Partition function of an Ising antiferromagnet on an antiprism over a 6-gon

Spins σ = ±1 on sites a to l have H = −ΣJσσ′ over 24 bonds.
J = −1: ab, ac, ak, al, bc, bd, bl, cd, ce, de, df, ef, eg, fg, fh, gh, gi, hi, hj, ij, ik, jk, jl, kl
Bound ln Z at kT = 2.

Bounds are rounded outwards (lower ones down, upper ones up), and the gaps between them come from the printed numbers.

As a trial state, keep only the tree ac, al, bd, ce, df, eg, fh, gi, hj, ik, jl. Correlations multiply along it, with t = tanh(1/2) = 0.4621, so the other bonds' J⟨σσ⟩ are: ab via ljhfd, −t⁶; ak via cegi, t⁵; bc via dfhjla, t⁷; bl via dfhj, t⁵; cd via aljhf, −t⁶; de via fhjlac, t⁷; ef via caljh, −t⁶; fg via hjlace, t⁷; gh via ecalj, −t⁶; hi via jlaceg, t⁷; ij via gecal, −t⁶; jk via lacegi, t⁷; kl via igeca, −t⁶. Gibbs–Bogoliubov adds (2t⁵ − 6t⁶ + 5t⁷)/T to 12 ln 2 + 11 ln cosh(1/2), so ln Z ≥ 9.642.

If a random tree contains each bond with probability ρ, then H is the mean of tree models with couplings J/ρ, and convexity bounds ln Z from above. With the three trees
ab, ac, ak, al, cd, df, eg, fg, fh, ij, jl
ab, bc, bd, bl, de, df, gi, hj, ik, jk, kl
ac, ak, bl, ce, de, ef, fg, gh, hi, ij, jl
equally likely, ln Z ≤ 12 ln 2 + 6 ln cosh(3/4) + 5 ln cosh(3/2) ≤ 14.145. Over all 248,832 spanning trees, ρ is the effective resistance: 31/72 on ab, al, bc, cd, de, ef, fg, gh, hi, ij, jk, kl; 35/72 on ac, ak, bd, bl, ce, df, eg, fh, gi, hj, ik, jl. That gives 13.878.

Any n sites can hold Σρ ≤ n − 1, and within that limit the best ρ evens out |J|/ρ. The densest part is the whole graph, with Σ|J| = 24 for eleven tree bonds. So ln Z ≤ 12 ln 2 + 11 ln cosh(12/11) ≤ 13.870, whatever the signs.

Splitting Z by the relative signs of some spins merges them into one, which feels the sum of their fields. Each line bounds one branch's ln Z with its own best ρ, after any constant ΣJσσ′/T among the merged spins.
a = b: field −2c − d − k − 2l; −1/2 + 11 ln 2 + 10 ln cosh(23/20) ≤ 12.6487
a = −b: field d − k; 1/2 + 11 ln 2 + 10 ln cosh(19/20) ≤ 12.0871
a = b = c: field −2d − e − k − 2l; −3/2 + 10 ln 2 + 9 ln cosh(7/6) ≤ 10.527
a = b = −c: field e − k − 2l; 1/2 + 10 ln 2 + 8 ln cosh(17/16) + ln cosh(1) ≤ 11.723
a = −b = c: field −e − k; 1/2 + 10 ln 2 + 9 ln cosh(17/18) ≤ 10.961
a = −b = −c: field 2d + e − k; 1/2 + 10 ln 2 + 8 ln cosh(17/16) + ln cosh(1) ≤ 11.723
a = b = c = d: field −2e − f − k − 2l; −5/2 + 9 ln 2 + 8 ln cosh(19/16) ≤ 8.405
a = b = c = −d: field f − k − 2l; −1/2 + 9 ln 2 + 7 ln cosh(15/14) + ln cosh(1) ≤ 9.597
a = b = −c = d: field −f − k − 2l; 1/2 + 9 ln 2 + 7 ln cosh(15/14) + ln cosh(1) ≤ 10.597
a = b = −c = −d: field 2e + f − k − 2l; 1/2 + 9 ln 2 + 8 ln cosh(19/16) ≤ 11.405
a = −b = c = d: field −2e − f − k; 1/2 + 9 ln 2 + 7 ln cosh(15/14) + ln cosh(1) ≤ 10.597
a = −b = c = −d: field f − k; 1/2 + 9 ln 2 + 8 ln cosh(15/16) ≤ 9.835
a = −b = −c = d: field −f − k; 3/2 + 9 ln 2 + 8 ln cosh(15/16) ≤ 10.835
a = −b = −c = −d: field 2e + f − k; −1/2 + 9 ln 2 + 7 ln cosh(15/14) + ln cosh(1) ≤ 9.597
The table sums Z over these branches and those of further splits, giving each its own retuned tree for the lower bound. The spins are picked greedily for the upper bound, in an untimed search. Gaps are relative to ln Z − 12 ln 2, which by enumeration is 1.991.
spins merged | ln Z ≥ | ln Z ≤ | gap | time
ab | 9.790 | 13.100 | 166% | 0.2 s
abc | 9.865 | 12.742 | 145% | 0.3 s
abcd | 9.897 | 12.518 | 132% | 0.4 s
abcde | 9.943 | 12.236 | 115% | 0.7 s
abcdef | 10.012 | 11.980 | 99% | 1 s
abcdefi | 10.127 | 11.659 | 77% | 2 s
abcdefih | 10.218 | 10.922 | 35% | 2 s

Of twelve rings of 3 bonds, all are frustrated; of twelve rings of 4 bonds, none is frustrated. Enumeration gives the levels −12 (×4), −8 (×330), −4 (×1212), 0 (×1288), … and ln Z = 10.309. Bethe's choice ρ = 1 gives 11.201, which the bounds already show to be too high. At other temperatures, without branching, ln Z is bounded as follows.
T | tree ≥ | exact | reweighted ≤
8 | 8.40 | 8.48 | 8.73
4 | 8.65 | 8.92 | 9.88
1 | 13.60 | 14.35 | 24.84
1/2 | 25.38 | 25.41 | 48.70